The lowest P° level of three bosons on a centre of charge 6: Temple's bound with correlated Gaussians

Three identical spinless bosons of unit mass and charge −1 move around a fixed charge Z = 6. In the continuum and in atomic units, H = Σᵢ(pᵢ²/2 − 6/rᵢ) + Σᵢ<ⱼ 1/rᵢⱼ. The sector P° has L = 1 and odd parity, with multiplets at E₁ ≤ E₂ ≤ …. Enclose E₁.

Bounds and ranges are rounded outwards (lower ends down, upper ends up), with c, η and U − E₁ rounded up, and ρ − U and ρ − E₁ down. The tables' gaps and shares come from the printed numbers.

Without repulsion P° begins with 1s²2p at −40.5; 1s²3p at −38. With hydrogenic orbitals of charge ζ, the repulsion in 1s²2p P° is, in Slater integrals, F⁰(1s,1s) + 2F⁰(1s,2p) + 2G¹(1s,2p)/3 = (5/8 + 118/243 + 224/6561)ζ ≤ 1.1448ζ. So E₁ ≤ (9/8)(ζ² − 12ζ) + 1.1448ζ, or −33.922 at ζ = 5.49. Temple's inequality needs a proved ρ ≤ E₂ above the trial energy U, and −38 falls 4.1 short of this one. Bazley's inequality 1/r₁₂ ≥ P(P r₁₂ P)⁻¹P gives solvable Hamiltonians below H, where P projects on pairs from a set of hydrogenic and compact Slater-type orbitals. All omitted orbitals of each l are lowered to the first of them (marked ≥) and feel no repulsion, so the lowest state that uses one is infinitely degenerate, and caps every bound.
orbitals | states | cap (core + omitted orbitals) | E₁ ≥ | E₂ ≥
no repulsion | – | – | −40.5 | −38
1s, 2p–3p | 8 | S + ≥4p at −34.38 | −35.38 | −34.38
1s, 2p–4p | 21 | S + ≥5p at −33.97 | −35.37 | −34.18
1s, 2p–4p + 5 compact | 130 | S + ≥5p at −33.26 | −34.60 | −33.46
1s, 2p–4p + 14 compact | 751 | S + ≥5p at −33.19 | −34.47 | −33.37
1s, 2p–6p + 25 compact | 3578 | S + ≥7p at −32.82 | −34.43 | −33.34
We take ρ = −33.34.

Let ψ be a normalized sum of Gaussians exp(−Σ aᵢⱼ rᵢ·rⱼ) times one component of a vector u, with u linear in the rᵢ, projected on P°. Put U = ⟨H⟩, R = (H − U)ψ and σ = ‖R‖. No spectrum lies between E₁ and ρ, so ⟨(H − E₁)(H − ρ)⟩ ≥ 0, which is Temple's E₁ ≥ U − σ²/(ρ − U). Gaussians lack cusps, so it can pay to discount R at high momenta. Inserting a weight 1/(H + c) > 0 replaces σ² by (ρ + c)⟨R,(H + c)⁻¹R⟩. Split H into kinetic and potential energy, T + V. In this sector H ≥ −34.43, so a dilation gives 0.85T + V ≥ −34.43/0.85. Hence H + c ≥ 0.15(T + 4) for c = 41.11 ≥ 0.15 × 4 + 34.43/0.85. As (ρ + c)/0.15 ≤ 51.8, the weighted bound is E₁ ≥ U − 51.8η/(ρ − U), for any η ≥ ⟨R,(T + 4)⁻¹R⟩. In ball arithmetic, with gaps relative to a binding energy of about 1.96:
Gaussians | U | ρ − U | σ² | Temple | η | weighted | its gap | seconds
1 | −31.00 | not positive | 718 | no bound | 3.44 | no bound | – | 0.06
5 | −34.131 | 0.791 | 393 | −531 | 0.227 | −49.0 | 759% | 0.3
20 | −34.3597 | 1.01 | 123 | −157 | 0.00945 | −34.845 | 25% | 2.6
60 | −34.36931 | 1.02 | 27.1 | −61.0 | 3.20×10⁻⁴ | −34.3856 | 0.83% | 6.8
150 | −34.369601 | 1.02 | 7.16 | −41.39 | 1.08×10⁻⁵ | −34.370150 | 0.028% | 22
350 | −34.3696089 | 1.02 | 1.59 | −35.93 | 2.34×10⁻⁶ | −34.369728 | 0.0061% | 67

To get η, use 1/(T + 4) ≤ 2.61 Σ t·exp(−tT) over t = 0.1, 0.01, …. For three of the bases, here is ⟨R,exp(−tT)R⟩ with its rounded share of the sum. At all smaller t it's replaced by σ².
t | five Gaussians | 60 Gaussians | 350 Gaussians
0.1 | 0.178 (20%) | 8.35×10⁻⁵ (6.8%) | 3.79×10⁻⁷ (4.2%)
0.01 | 2.60 (30%) | 0.00286 (23%) | 2.68×10⁻⁵ (30%)
0.001 | 24.2 (28%) | 0.0387 (32%) | 3.55×10⁻⁴ (40%)
10⁻⁴ | 146 (17%) | 0.254 (21%) | 0.00155 (17%)
10⁻⁵ | – | 1.29 (11%) | 0.00434 (4.8%)
10⁻⁶ | – | 5.57 (4.5%) | 0.0139 (1.6%)
10⁻⁷ | – | – | 0.0529 (0.59%)
the rest | 393 (5.0%) | 27.1 (2.5%) | 1.59 (2.0%)

The last bound loses 51.8 × 2.34×10⁻⁶/1.02 = 1.19×10⁻⁴, where Temple's loses 1.59/1.02 = 1.56. Down the ladder the residual's effective kinetic energy σ²/η runs 210, 1700, 13000, 85000, 660000, 680000, against ⟨T⟩ ≈ 34.4. The earlier U lie 0.98, 1.1, 1.0, 0.93 and 0.73 times their η above the last U, whereas the bound has to allow for an error of 50.8η. The weighted bound first beats the comparison's −34.43 at 60 Gaussians. With ρ = −38 or −34.38 there would be no bound. Choosing the share of T and c afresh, the last gap would be 0.028% with ρ = −34.18, 0.0067% with ρ = −33.46, 0.0062% with ρ = −33.37 and 0.0058% if ρ reached −33.28, a separate upper bound on E₂.

Thus −34.369728 ≤ E₁ ≤ −34.3696089, with the lower bound from the weighted column at 350 Gaussians. The P° continuum starts at the lowest S level of two bosons, which a separate calculation puts in [−32.40626, −32.40624]. So E₁ is bound by 1.96334 to 1.96349. By Eckart, at most (U − E₁)/(ρ − E₁) ≤ 1.20×10⁻⁴/1.02 ≤ 1.2×10⁻⁴ of ψ's weight is in other levels. Uncertified, ψ has ⟨rᵢ⟩ = 0.6041, ⟨rᵢⱼ⟩ = 1.000, ⟨1/rᵢ⟩ = 4.1198 and ⟨1/rᵢⱼ⟩ = 1.806, so ⟨V⟩ = −18 × 4.1198 + 3 × 1.806 ≈ −68.74.

The same method at other charges:
Z | ρ without repulsion | ρ with Bazley's | Gaussians | U | η | weighted
4 | −16.889 | −13.900 | 350 | −14.14647699 | 8.97×10⁻⁷ | −14.1465591
10 | −105.56 | −97.54 | 350 | −101.8000596 | 4.67×10⁻⁶ | −101.800267
18 | −342 | −327.26 | 350 | −344.647910 | 1.76×10⁻⁵ | −344.648480